Cutting planes from counting electrons and coupling spins: 8 electrons in 6 orbitals of CF⁻ at 2.25 Å

CF⁻, with its nuclei 2.25 Å apart along z. We keep 8 electrons in 6 localized ROHF/cc-pVDZ orbitals of the triplet, and freeze the other 8. Filled in the mean field: 1 = pz(F), 2 = s(C), 3 = px(F). Half filled: 4 = px(C), 5 = py(C). Empty: 6 = pz(C).

H = Σ h_pq E_pq + ½ Σ (pq|rs)(E_pq E_rs − δ_qr E_ps), where E_pq = a_p†a_q + b_p†b_q, and a and b annihilate up and down electrons. Our bounds are for this finite model, defined by these rounded integrals, with h_pq = h_qp, (pq|rs) = (qp|rs) = (rs|pq) and all others zero. All energies are in millihartree.
h11 = −3360, h22 = −2931, h33 = −3363, h44 = −2577, h55 = −2578, h66 = −2788, h12 = 64, h16 = −173, h26 = −176, h34 = 52
(11|11) = 767, (11|22) = 250, (11|33) = 732, (11|44) = 251, (11|55) = 251, (11|66) = 341, (22|22) = 573, (22|33) = 220, (22|44) = 545, (22|55) = 545, (22|66) = 542, (33|33) = 860, (33|44) = 226, (33|55) = 224, (33|66) = 304, (44|44) = 563, (44|55) = 506, (44|66) = 509, (55|55) = 563, (55|66) = 509, (66|66) = 581
(12|12) = 8, (13|13) = 39, (14|14) = 2, (15|15) = 2, (16|16) = 72, (24|24) = 113, (25|25) = 113, (26|26) = 104, (34|34) = 4, (36|36) = 5, (45|45) = 28, (46|46) = 29, (56|56) = 29
(11|12) = −2, (11|16) = 147, (11|26) = 52, (11|34) = −33, (22|16) = −78, (22|26) = −16, (22|34) = 16, (33|12) = 1, (33|16) = 149, (33|26) = 45, (33|34) = −44, (44|12) = −4, (44|16) = −69, (44|26) = 6, (44|34) = 17, (55|12) = −4, (55|16) = −69, (55|26) = 6, (55|34) = 14, (66|12) = −10, (66|16) = −61, (66|26) = 25, (66|34) = 9
(12|16) = 6, (12|26) = −26, (12|34) = −1, (13|14) = −2, (13|23) = 1, (13|24) = −3, (13|36) = 12, (13|46) = −3, (14|24) = −2, (14|36) = −1, (14|46) = −7, (15|25) = −2, (15|56) = −7, (16|26) = 2, (16|34) = −15, (23|24) = 6, (23|36) = 1, (23|46) = 1, (24|36) = 2, (24|46) = 8, (25|56) = 8, (26|34) = −1, (35|45) = 1, (36|46) = 1

How far can a lower bound on the energy E of the lowest triplet be raised by linear inequalities that can be derived by hand, with no new matrix conditions? The variational 2-RDM (two-electron reduced density matrix) lower bound, or bootstrap, is a semidefinite program. Its unknowns are the one- and two-body moments (expectation values), and it minimizes ⟨H⟩ under conditions that the true state meets. The moments that it finds, the minimizer, need not be those of any state. They can be taken real, and averaged over spin rotations and the changes of orbitals' signs that leave H unchanged. For an open shell, averaging over rotations makes the program smaller but the bound weaker. We start with the sum rules ⟨N⟩ = 8, ⟨E_pq N⟩ = 8⟨E_pq⟩ and ⟨S²⟩ = 2, and with ⟨O†O⟩ ≥ 0 for every O that removes two electrons (the P condition), adds two (Q) or moves one (G). At each step we try several further conditions, and keep the cheapest that gains at least two thirds as much as the best.

For orbital 1, say, α1 = a1†a1, β1 = b1†b1, α1′ = 1 − α1, n1 = E11, m1 = 2 − n1, q1 = n1 − 1, S1 is its spin, and z1 and s1 project on zero and single occupation. A configuration lists the number of electrons in each orbital. The upper bound comes from a trial state, here the lowest triplet eigenvector, at −13239.471. Its main configurations, with their weights rounded down, are 222110 97.6%, 202112 1.2%, 122111 0.47%, 022112 0.43%, 212111 0.09%, 112112 0.04%. Numbers are computed in floating point unless they are called proved. Proved bounds are rounded outwards. Unproved energies and gains can be off by 1 in their last digit, as we round them so that they add up. Working uses the printed numbers, an expectation value given without working uses the unrounded moments, and a 0 may be a small number rounded.

Step 1. P, Q and G give −13243.986, which leaves a gap of 4.515. We show a few of the moments, rounded, in units of 10⁻⁴. We mostly pick ones that differ a lot from the trial state's, or that a test below depends on.
moment | meaning | trial state | minimizer
z2 | s(C) empty | 130 | 202
S1·S4 | spin correlation of pz(F) and px(C) | −24 | −137
S1·S5 | spin correlation of pz(F) and py(C) | −25 | −144
S2·S4 | spin correlation of s(C) and px(C) | −3 | 82
S2·S5 | spin correlation of s(C) and py(C) | −3 | 79
S5·S6 | spin correlation of py(C) and pz(C) | 8 | 113
E62² | a pair from s(C) to pz(C) | −2253 | −2734
Against the trial state, the minimizer changes the terms of H that move no electrons by +4.86. Among the others, it saves most on moving a pair from s(C) to pz(C) (−5.00), then an electron from pz(F) to pz(C) (−1.89).

To find the numbered tests, we scan thousands of simple inequalities at the minimizer, and pick a few that it breaks, favouring short ones with a large estimated gain.

(1) While s(C) holds one electron, the other orbitals have spin ½ or 3/2, to make 1 in all. Then S2·S = ½(S² + S2² − (S − S2)²) is 1 or −½. So S2·S ≤ s2.
⟨S2·S⟩ = ⟨¾ s2 + S1·S2 + S2·S3 + S2·S4 + S2·S5 + S2·S6⟩ = ¾(5) + (−10) + 0 + 82 + 79 + 0 ≈ 155
⟨s2 − S2·S⟩ = 5 − 155 = −150, which is impossible. The trial state gives 9.6.

(2) The spin of pz(F) can't pair fully with px(C) and py(C) at once. They have spin j ≤ 1, and its product with a spin ½ is at least −(j + 1)/2. So S1·(S4 + S5) ≥ −s1.
⟨s1 + S1·S4 + S1·S5⟩ = 92 + (−137) + (−144) = −189, which is impossible. The trial state gives 6.1.

(3) X = β2′ + β4 − α2′ takes integer values, so X(X − 1) ≥ 0.
⟨½X(X − 1)⟩ = ⟨α2′ − α2′β2′ − α2′β4 + β2′β4⟩ = 205 − 202 − 135 + 81 = −51, which is impossible. The trial state gives 8.9. Mixing in 51/59.9 ≈ 85% of the trial state would repair it, so alone it can close at most that much of the gap.

A triangle inequality says that the probabilities of an occupation pattern on three spin orbitals and of its opposite have a nonnegative sum.
A condition's cost is its number of Lagrange multipliers: one for an equation or inequality, and r(r + 1)/2 for each spin block with r rows, which makes 2034 for P, Q and G. Its gain is the rise in the bound when we add it and solve again.
condition | cost | gain
(1) alone | 1 | 1.781
(2) alone | 1 | 0.713
(3) alone | 1 | 0.800
(1), (2) and (3) | 3 | 2.221
(1) for every choice of orbitals | 6 | 2.395
(3) for every choice of orbitals | 30 | 1.591
(2) for every choice of orbitals | 60 | 0.722
all triangle inequalities | 440 | 1.972
We keep (1) alone, and the gap falls to 2.734.

Step 2.
moment | meaning | trial state | minimizer
S1·S4 | spin correlation of pz(F) and px(C) | −24 | −113
S1·S5 | spin correlation of pz(F) and py(C) | −25 | −130
S4·S6 | spin correlation of px(C) and pz(C) | 8 | 108
S5·S6 | spin correlation of py(C) and pz(C) | 8 | 96
E62 | an electron from s(C) to pz(C) | 73 | 259

(4) W = 2 S1·S5 + S1·S4 vanishes unless pz(F) has an unpaired electron. If only orbital 5 has one too, W ≥ −3/2, and if only 4 has, W ≥ −¾. If both have, W is ¾ in the quartet and −¾ ± ½√3 in the doublets. So, rounding down, W ≥ −(13/8) s1.
⟨(13/8) s1 + 2 S1·S5 + S1·S4⟩ = (13/8)(85) + 2(−130) + (−113) ≈ −235, which is impossible. The trial state gives 15.9.

(5) While pz(C) holds one electron, the other orbitals have spin ½ or 3/2, to make 1 in all. Then S6·S = ½(S² + S6² − (S − S6)²) is 1 or −½. So S6·S ≤ s6.
⟨S6·S⟩ = ⟨¾ s6 + S1·S6 + S2·S6 + S3·S6 + S4·S6 + S5·S6⟩ = ¾(141) + (−19) + (−5) + (−1) + 108 + 96 ≈ 285
⟨s6 − S6·S⟩ = 141 − 285 = −144, which is impossible. The trial state gives 6.5.

(6) The spin of px(C) can couple to pz(C) only while that holds one electron, and S4·S6 is −¾ in a singlet and ¼ in a triplet. So S4·S6 ≤ ¼ s6.
⟨¼ s6 − S4·S6⟩ = ¼(141) − 108 ≈ −73, which is impossible. The trial state gives 7.4.

condition | cost | gain
(4) alone | 1 | 0.334
(5) alone | 1 | 0.613
(6) alone | 1 | 0.204
(5) for every choice of orbitals | 6 | 0.614
(6) for every choice of orbitals | 30 | 0.841
(3) for every choice of orbitals | 30 | 0.011
(4) for every choice of orbitals | 120 | 0.449
all triangle inequalities | 440 | 0.320
The last addition has cut the gain of (3) for every choice of orbitals from 1.591 to 0.011. We keep (5) alone, and the gap falls to 2.121.

Step 3.
moment | meaning | trial state | minimizer
m2n6 | holes in s(C) times electrons in pz(C) | 539 | 653
q5n6 | excess electrons in py(C) times electrons in pz(C) | 0 | 86
S1·S2 | spin correlation of pz(F) and s(C) | −3 | −25
S5·S6 | spin correlation of py(C) and pz(C) | 8 | 61
E62 | an electron from s(C) to pz(C) | 73 | 233

(7) An orbital that is empty or doubly occupied acts as a spin ½ (Anderson's pseudospin), which adding a pair flips. W = ¼[(n5 − 1)(n6 − 1) − (E56² + E65²)] is a product of the pseudospins of py(C) and pz(C). It is ¼ or −¾ if neither is singly occupied, and otherwise 0. So W ≤ ¼(1 − s5).
⟨¼(1 − s5) − W⟩ = ⟨¼ + ¼ q5 − ¼ s5 − ¼ q5n6 + ½ E65²⟩ = 2500 + ¼(−13) − ¼(9971) − ¼(86) + ½(−4) = −19.5, which is impossible. The trial state gives 0.

(8) X = α6 + β6 − β1′ − β2′ takes integer values, so X(X − 1) ≥ 0.
⟨½X(X − 1)⟩ = ⟨β1′ + β2′ + β1′β2′ − β1′α6 − β1′β6 − β2′α6 − β2′β6 + α6β6⟩ = 85 + 166 + 10 − 74 − 85 − 161 − 165 + 188 = −36, which is impossible. The trial state gives 0.2.

(9) Let T = S1 + S2, the spin of pz(F) and s(C), and R = S − T. They must couple to spin 1, so T·S = ½(S² + T² − R²) is 0 if T² = 0, and otherwise has these ranges: T² = ¾, −½ to 1; T² = 2, −1 to 2. So 2 T² + 3 T·S ≥ 0.
⟨T²⟩ = ⟨¾ s1 + ¾ s2 + 2 S1·S2⟩ = ¾(83) + ¾(26) + 2(−25) ≈ 32
⟨T·R⟩ = ⟨S1·S3 + S1·S4 + S1·S5 + S1·S6 + S2·S3 + S2·S4 + S2·S5 + S2·S6⟩ = 0 + (−50) + (−78) + (−17) + (−5) + 11 + 32 + (−6) = −113
With T·S = T² + T·R, ⟨2 T² + 3 T·S⟩ = ⟨5 T² + 3 T·R⟩ = 5(32) + 3(−113) = −179, which is impossible. The trial state gives 46. So alone it can close at most 179/225 ≈ 80% of the gap.

condition | cost | gain
(7) alone | 1 | 0.019
(8) alone | 1 | 0.343
(9) alone | 1 | 0.134
(7), (8) and (9) | 3 | 0.372
(9) for every choice of orbitals | 15 | 0.138
(7) for every choice of orbitals | 30 | 0.046
(6) for every choice of orbitals | 30 | 0.375
(8) for every choice of orbitals | 60 | 0.353
(4) for every choice of orbitals | 120 | 0.114
We keep (8) alone, and the gap falls to 1.778.

Step 4.
moment | meaning | trial state | minimizer
n6 | electrons in pz(C) | 416 | 509
z2 | s(C) empty | 130 | 148
m1n6 | holes in pz(F) times electrons in pz(C) | 233 | 289
S2·S5 | spin correlation of s(C) and py(C) | −3 | 29
E62 | an electron from s(C) to pz(C) | 73 | 300
Against the trial state, the minimizer changes the terms of H that move no electrons by +2.68. Among the others, it saves most on moving an electron from s(C) to pz(C) (−1.65), then an electron from pz(F) to pz(C) (−1.04), then a pair from s(C) to pz(C) (−0.74).

(10) X = α2′ + α3′ + β6 − β1′ − β2′ takes integer values, so X(X − 1) ≥ 0.
⟨½X(X − 1)⟩ = ⟨β1′ + β2′ − β1′α2′ + β1′β2′ − β1′α3′ − β1′β6 − α2′β2′ + α2′α3′ − β2′α3′ + α2′β6 − β2′β6 + α3′β6⟩ = 78 + 164 − 20 + 5 − 3 − 78 − 148 + 0 − 4 + 158 − 163 + 3 = −8, which is impossible. The trial state gives 16.3. So alone it can close at most 8/24.3 ≈ 33% of the gap.

(11) Let T = S2 + S6, the spin of s(C) and pz(C), and R = S − T. They must couple to spin 1, so T·S = ½(S² + T² − R²) is 0 if T² = 0, and otherwise has these ranges: T² = ¾, −½ to 1; T² = 2, −1 to 2. So 4 T² − 3 T·S ≥ 0.
⟨T²⟩ = ⟨¾ s2 + ¾ s6 + 2 S2·S6⟩ = ¾(31) + ¾(71) + 2(−7) = 62.5
⟨T·R⟩ = ⟨S1·S2 + S2·S3 + S2·S4 + S2·S5 + S1·S6 + S3·S6 + S4·S6 + S5·S6⟩ = −22 + (−6) + 13 + 29 + (−16) + (−1) + 17 + 25 = 39
With T·S = T² + T·R, ⟨4 T² − 3 T·S⟩ = ⟨T² − 3 T·R⟩ = 62.5 − 3(39) = −54.5, which is impossible. The trial state gives 64. So alone it can close at most 54.5/118.5 ≈ 46% of the gap.

(12) W = S1·S2 − S2·S5 vanishes unless s(C) has an unpaired electron. If only orbital 1 has one too, W ≥ −¾, and if only 5 has, W ≥ −¼. If both have, W is 0 in the quartet and ±½√3 in the doublets. So, rounding down, W ≥ −⅞ s2.
⟨⅞ s2 + S1·S2 − S2·S5⟩ = ⅞(31) + (−22) − 29 ≈ −23.9, which is impossible. The trial state gives 12.2. So alone it can close at most 23.9/36.1 ≈ 66% of the gap.

condition | cost | gain
(10) alone | 1 | 0.063
(11) alone | 1 | 0.065
(12) alone | 1 | 0.016
(11) for every choice of orbitals | 15 | 0.070
(9) for every choice of orbitals | 15 | 0.009
(6) for every choice of orbitals | 30 | 0.281
(12) for every choice of orbitals | 120 | 0.080
We keep (6) for every choice of orbitals, and the gap falls to 1.497.

Step 5.
moment | meaning | trial state | minimizer
n6 | electrons in pz(C) | 416 | 485
s5 | py(C) singly occupied | 10000 | 9973
m1n6 | holes in pz(F) times electrons in pz(C) | 233 | 282
m2n6 | holes in s(C) times electrons in pz(C) | 539 | 624
E62 | an electron from s(C) to pz(C) | 73 | 235

(13) X = α3′ + α6 + β6 − α1′ − β1′ − β2′ takes integer values, so X(X − 1) ≥ 0.
⟨½X(X − 1)⟩ = ⟨α1′ + β1′ + β2′ + α1′β1′ + α1′β2′ + β1′β2′ − α1′α3′ − β1′α3′ − α1′α6 − β1′α6 − α1′β6 − β1′β6 − β2′α3′ − β2′α6 − β2′β6 + α3′α6 + α3′β6 + α6β6⟩ = 76 + 76 + 158 + 44 + 15 + 15 − 2 − 2 − 76 − 65 − 65 − 76 − 3 − 155 − 157 + 3 + 2 + 204 = −8, which is impossible. The trial state gives 0.4.

condition | cost | gain
(13) alone | 1 | 0.036
(11) for every choice of orbitals | 15 | 0.029
(12) for every choice of orbitals | 120 | 0.000
We keep (13) alone, and the gap falls to 1.461.

Erdahl's T1 condition is ⟨O†O + OO†⟩ ≥ 0 for any sum O of products of three annihilators. The three-body terms cancel. T2 is like T1, but for products of a creator followed by two annihilators. T2′ extends T2 by letting each of its two squares add its own single annihilators, on any of the same orbitals, to O.
These five additions cost 34, and close 68% of the gap. Leaving out each addition in turn would lose 0.059, 0.125, 0.004, 0.301 and 0.036. For comparison, P, Q and G would leave 1.890 with all of T1 at a cost of 2695, or 0.082 with all of T2′ at a cost of 30201. On top of all of T2′, our inequalities would still gain 0.026, so it doesn't imply them all.

For the member of the multiplet with Sz = S, which S₊ annihilates, instead of the average over rotations, P, Q and G alone would cost 5772 and leave an energy gap of 0.006.

For the conditions that we kept, the Lagrange multipliers write H as a constant plus terms with nonnegative expectation values (a sum-of-squares certificate, too long to print). Rounding them and the trial state, checking in exact arithmetic and rounding the result outwards proves −13240.932 ≤ E ≤ −13239.470.
Evaluating the certificate in the trial state shows where the remaining gap is, rounded so as to add up: 0.013 in P, 0.444 in Q, 0.691 in G, 0.079 in (1), 0.048 in (5), 0.001 in (8), 0.182 in (6) for every choice of orbitals and 0.003 in (13).